Onsager's lower bound for Pt⁸⁺

The platinum ion Pt⁸⁺ has 70 electrons and a fixed nucleus, with H = Σᵢ(−½∇ᵢ² − 78/rᵢ) + W (continuum, nonrelativistic, atomic units), where W sums 1/rᵢⱼ over 2415 pairs. Bound its lowest energy E by replacing W with a one-electron potential.

Bounds are rounded outwards (lower ones down, upper ones up). Gaps and percentages come from the printed numbers.

The Hartree–Fock determinant [Xe] 4f¹⁴ 5d² ³F gives E ≤ −17314. Its repulsion, 6294, is a spherical Hartree energy of 6621 less X = 327 for exchange and self-interaction. Dropping W leaves hydrogenic shells with 2, 8, 18, 32 and 10 electrons, so E ≥ −78²(2/2 + 8/8 + 18/18 + 32/32 + 10/50) ≥ −25553.

Smear each electron into a unit cloud ∝ exp(−|x − xᵢ|²/s²). By Newton's theorem two clouds repel by at most 1/rᵢⱼ, and the 70 clouds minus any screening charge σ have positive Coulomb energy, a square that we drop. If σ is a sum of Gaussians with charges q and radii a,

W ≥ Σᵢu(rᵢ) − D,  u(r) = Σq erf(r/√(a² + s²))/r − 1/(√(2π)s),  D = ΣΣqq′/√(π(a² + a′²)).

The electrons are now independent, so E is at least the sum of the 70 lowest levels of −½∇² − 78/r + u, less D. One Gaussian, with q = 54.9, a = 0.22 and s = 0.062, makes u = 54.9 erf(r/√0.052244)/r − 1/(0.062√(2π)) and D = 54.9²/(0.22√(2π)) ≤ 5465.53. Sturm counts bound the levels from below, per electron: 1s² −2778.27, 2s² −507.29, 2p⁶ −504.13, 3s² −123.47, 3p⁶ −118.21, 3d¹⁰ −106.73, 4s² −43.65, 4p⁶ −40.50, 4d¹⁰ −33.95, 5s² −25.88, 5p⁶ −24.58, 4f¹⁴ −24.25, 5d² −22.00, so E ≥ −12871.94 − 5465.53 ≥ −18338.

Mean radii run from 0.019 to 1.3, so let each electron take, at each r, the allowed s that makes u largest. Each row refits the parameters (the first four rows start from the later ones), and its gap is measured from −17314.

Gaussians in σ | total charge | allowed widths | E ≥ | gap | gap/X | seconds
1 | 54.9 | 0.062 | −18338 | 1024 | 3.13 | 0.5
5 | 70.01 | 0.05 | −17965 | 651 | 1.99 | 0.5
4 | 70.1 | 0.03, 0.1 | −17744 | 430 | 1.31 | 0.6
5 | 70.13 | 0.022, 0.052, 0.13 | −17687 | 373 | 1.14 | 0.7
1 | 53.5 | all | −18141 | 827 | 2.53 | 0.3
2 | 65.6 | all | −17681 | 367 | 1.12 | 0.4
3 | 67.4 | all | −17638 | 324 | 0.991 | 1
4 | 69.7 | all | −17632 | 318 | 0.972 | 2
5 | 69.9 | all | −17630 | 316 | 0.966 | 2

Of the first row's gap, more Gaussians alone remove 36%, free widths alone 19%, and both 69%.

With the single width 0.05, (q, a) = (0.81, 0.049), (5.2, 0.063), (16.3, 0.13), (31.4, 0.36), (16.3, 0.85) gives D ≤ 6234.07 and, per electron, the lower bounds 1s² −2716.24, 2s² −468.51, 2p⁶ −459.44, 3s² −115.49, 3p⁶ −108.48, 3d¹⁰ −92.54, 4s² −32.73, 4p⁶ −29.48, 4d¹⁰ −22.86, 5s² −14.50, 4f¹⁴ −13.81, 5p⁶ −13.43, 5d² −11.62, so E ≥ −11730.50 − 6234.07 ≥ −17965.

The last row's (q, a) = (1.6, 0.018), (5.6, 0.052), (14.7, 0.13), (31.8, 0.35), (16.2, 0.83) gives D ≤ 6556.59 (the unrounded sum of self-energies near 56.7, 241, 663, 1153, 126 and cross terms near 184, 202, 164, 35.2, 663, 568, 123, 1413, 320, 645). At a few radii, with one term for each Gaussian and the smeared electron's self-energy last, adding the terms as rounded:

r | best s | u(r) | screened charge 78 − ru
0.01 | 0.013 | 76 + 117 + 127 + 102 + 22 − 31 = 413 | 73.9
0.03 | 0.019 | 48 + 104 + 124 + 102 + 22 − 21 = 379 | 66.6
0.1 | 0.039 | 16.0 + 54.3 + 103.3 + 99.2 + 21.9 − 10.2 = 284.5 | 49.6
0.3 | 0.091 | 5.3 + 18.7 + 48.6 + 80.5 + 21.0 − 4.4 = 169.7 | 27.1
1 | 0.33 | 1.60 + 5.60 + 14.70 + 31.70 + 14.36 − 1.21 = 66.75 | 11.3
3 | 1.2 | 0.53 + 1.87 + 4.90 + 10.59 + 5.38 − 0.33 = 22.94 | 9.2

Its lowest levels, beside those of the bare nucleus:

subshell | electrons | −78²/2n² | level ≥ | running sum
1s | 2 | −3042 | −2644.69 | −5289.38
2s | 2 | −761 | −448.64 | −6186.66
2p | 6 | −761 | −432.89 | −8784.00
3s | 2 | −338 | −109.84 | −9003.68
3p | 6 | −338 | −102.14 | −9616.52
3d | 10 | −338 | −87.38 | −10490.32
4s | 2 | −190 | −27.77 | −10545.86
4p | 6 | −190 | −24.38 | −10692.14
4d | 10 | −190 | −18.01 | −10872.24
4f | 14 | −190 | −9.39 | −11003.70
5s | 2 | −122 | −8.29 | −11020.28
5p | 6 | −122 | −7.11 | −11062.94
5d | 2 | −122 | −5.09 | −11073.12

So E ≥ −11073.12 − 6556.59 ≥ −17630, and the gap of 316 is 1.8% of the upper bound's size and 5.0% of the repulsion. Deleting each Gaussian in turn, without refitting, costs 58, 332, 1009, 1499 and 141.

Evaluating each step in the determinant splits the gap (uncertified):

source | first row | last row
smearing | 413 | 136
square: clouds about their spherical mean | 248 | 175
square: that mean minus σ | 288 | 1
the rest: orbital relaxation, mesh and rounding | 75 | 4

The hole energy, u minus the potential of σ, stands in for exchange. Per electron:

orbital | ⟨r⟩ | s there | exchange | hole energy | ratio
1s | 0.019 | 0.015 | −27.3 | −41.8 | 1.5
2s | 0.082 | 0.034 | −11.2 | −19.6 | 1.8
2p | 0.069 | 0.030 | −11.2 | −21.7 | 1.9
3s | 0.21 | 0.068 | −5.65 | −10.3 | 1.8
3p | 0.20 | 0.065 | −5.51 | −10.8 | 2.0
3d | 0.17 | 0.057 | −5.34 | −11.3 | 2.1
4s | 0.46 | 0.13 | −2.97 | −5.36 | 1.8
4p | 0.46 | 0.13 | −2.81 | −5.37 | 1.9
4d | 0.47 | 0.13 | −2.51 | −5.22 | 2.1
4f | 0.50 | 0.14 | −2.03 | −4.79 | 2.4
5s | 1.0 | 0.33 | −1.03 | −2.18 | 2.1
5p | 1.1 | 0.37 | −0.867 | −2.03 | 2.3
5d | 1.3 | 0.45 | −0.719 | −1.69 | 2.4

Summed over the determinant's electrons, hole energies overshoot exchange by 29, 80, 101, 86 and 11 in shells n = 1, 2, 3, 4 and 5. The gap is 67 times the 5d orbital's binding energy, 4.71, far too coarse for ionization energies.